A particle in a polyomino of 13 squares

· A · · ·
B C D E ·
F G H I J
· K L M ·

A to M are unit squares. Bound the lowest eigenvalue λ of the continuum −∇² in the lettered region, with ψ = 0 on its walls. Then bound the probabilities of some well-occupied squares.

Bounds, including those on probabilities, are rounded outwards (lower ones down, upper ones up). Gaps and the probabilities' ranges come from the printed bounds.

Enlarging the region lowers λ, so the enclosing 5×4 box gives λ ≥ π²(1/25 + 1/16) ≥ 1.011. Rounding it into a disc of the same area 13 also lowers it (Faber–Krahn), so λ ≥ 2.4048²π/13 ≥ 1.397. Along a wall-to-wall chord of length ℓ, the kinetic energy is at least π²/ℓ² per unit probability. Summed over the axis-parallel chords through a point, 1/ℓ² is 1/25 + 1/16 = 41/400 in G; 1/16 + 1/16 = 1/8 in C; 1/25 + 1/9 = 34/225 in H and I; 1/16 + 1/9 = 25/144 in D, E and K; 1/9 + 1/9 = 2/9 in L and M; 1/25 + 1/4 = 29/100 in F; and no less in A, B and J. So λ ≥ 41π²/400 ≥ 1.011.

The inscribed 3×3 rectangle CDEGHIKLM gives λ ≤ 2π²/9 ≤ 2.194. A better trial state mixes the normalized ground states of two rectangles, each extended by zero: u₁ on CDEGHIKLM (3×3, level 2.194) and u₂ on BCDEFGHI (4×2, level 3.085). Where they overlap, (∫uᵢuⱼ, ∫∇uᵢ·∇uⱼ) is (0.722, 1.24) for u₁u₂. These are rounded to the safe side, and ψ = 10u₁ + 3u₂ has ∫ψ² ≥ 152.32 and ∫|∇ψ|² ≤ 321.565, so λ ≤ 2.112.

Hersch's method gives each shared edge its own number p, and adds p∫ψ² over that edge to the energy on one side and −p∫ψ² on the other, which changes nothing in total. Each square then separates into intervals with these Robin coefficients at their ends (∞ at walls), and λ is at least the lowest square's level. The table gives each interval's two coefficients and its ground state, with rounded constants and coordinates measured within the square, and adds up the exact levels, each rounded down.

square | x ends: ground state | y ends: ground state | level ≥
A | (∞, ∞): sin(πx) | (−2.86, ∞): sinh(2.84(1−y)) | 9.869 − 8.069 = 1.800
B | (∞, −1.08): sinh(0.494x) | (−0.22, ∞): sin(1.42(1−y)) | −0.244 + 2.007 = 1.763
C | (1.08, 0.12): cos(0.965x − 0.84) | (−0.34, 2.86): sin(0.905(1−y) + 0.31) | 0.931 + 0.818 = 1.749
D | (−0.12, 0.56): cos(0.569x + 0.21) | (−0.47, ∞): sin(1.20(1−y)) | 0.324 + 1.431 = 1.755
E | (−0.56, ∞): sin(1.10(1−x)) | (−0.81, ∞): sin(0.741(1−y)) | 1.209 + 0.548 = 1.757
F | (∞, −1.35): sinh(1.06x) | (∞, 0.22): sin(1.70y) | −1.127 + 2.888 = 1.761
G | (1.35, −0.22): sin(0.773x + 0.52) | (1.04, 0.34): cos(1.08y − 0.77) | 0.598 + 1.155 = 1.753
H | (0.22, 0.6): cos(0.860x − 0.25) | (0.64, 0.47): cos(1.00y − 0.57) | 0.739 + 1.009 = 1.748
I | (−0.6, 2.86): sin(0.555(1−x) + 0.19) | (0.84, 0.81): cos(1.20y − 0.61) | 0.307 + 1.446 = 1.753
J | (−2.86, ∞): sinh(2.84(1−x)) | (∞, ∞): sin(πy) | −8.069 + 9.869 = 1.800
K | (∞, −0.28): sin(1.37x) | (∞, −1.04): sinh(0.348y) | 1.874 − 0.121 = 1.753
L | (0.28, 0.53): cos(0.864x − 0.31) | (∞, −0.64): sin(1.00y) | 0.746 + 1.005 = 1.751
M | (−0.53, ∞): sin(1.13(1−x)) | (∞, −0.84): sin(0.682y) | 1.284 + 0.464 = 1.748

Hence λ ≥ 1.748, set by H and M. Subdividing tightens this. Each row below uses the optimal p on its grid for the lower bound, and Rayleigh–Ritz with piecewise biquadratic functions for the upper one. Graded parts grow as 1:3:5:… from both ends.

parts per side | numbers p | functions | lower | upper | gap/upper | time
1 | 17 | 35 | 1.752 | 1.863 | 6.0% | 8 ms
2 equal | 86 | 173 | 1.784 | 1.850 | 3.6% | 20 ms
4 equal | 380 | 761 | 1.812 | 1.844 | 1.7% | 40 ms
8 equal | 1592 | 3185 | 1.827 | 1.842 | 0.81% | 0.2 s
8 graded | 1592 | 3185 | 1.8334 | 1.8403 | 0.37% | 0.1 s
16 graded | 6512 | 13025 | 1.8380 | 1.8401 | 0.11% | 0.9 s

The certificate's 1.748 closes 79% of the gap between Faber–Krahn's 1.397 and the upper bound 1.8401.

Add a potential ±v where the ground state has probability P. As a trial state it gives λ(±v) ≤ λ ± vP, so with λ ≤ 1.8401, Hersch's lower bounds on λ(+v) and λ(−v) confine P.

place | v | λ(+v) ≥ | λ(−v) ≥ | proved range of P | best trial state
H | 0.5 | 1.9794 | 1.6827 | 27.8% to 31.5% | 29.7%
G | 0.5 | 1.9230 | 1.7383 | 16.5% to 20.4% | 18.4%
D | 0.5 | 1.8879 | 1.7799 | 9.5% to 12.1% | 10.8%
I | 0.5 | 1.8822 | 1.7832 | 8.4% to 11.4% | 9.8%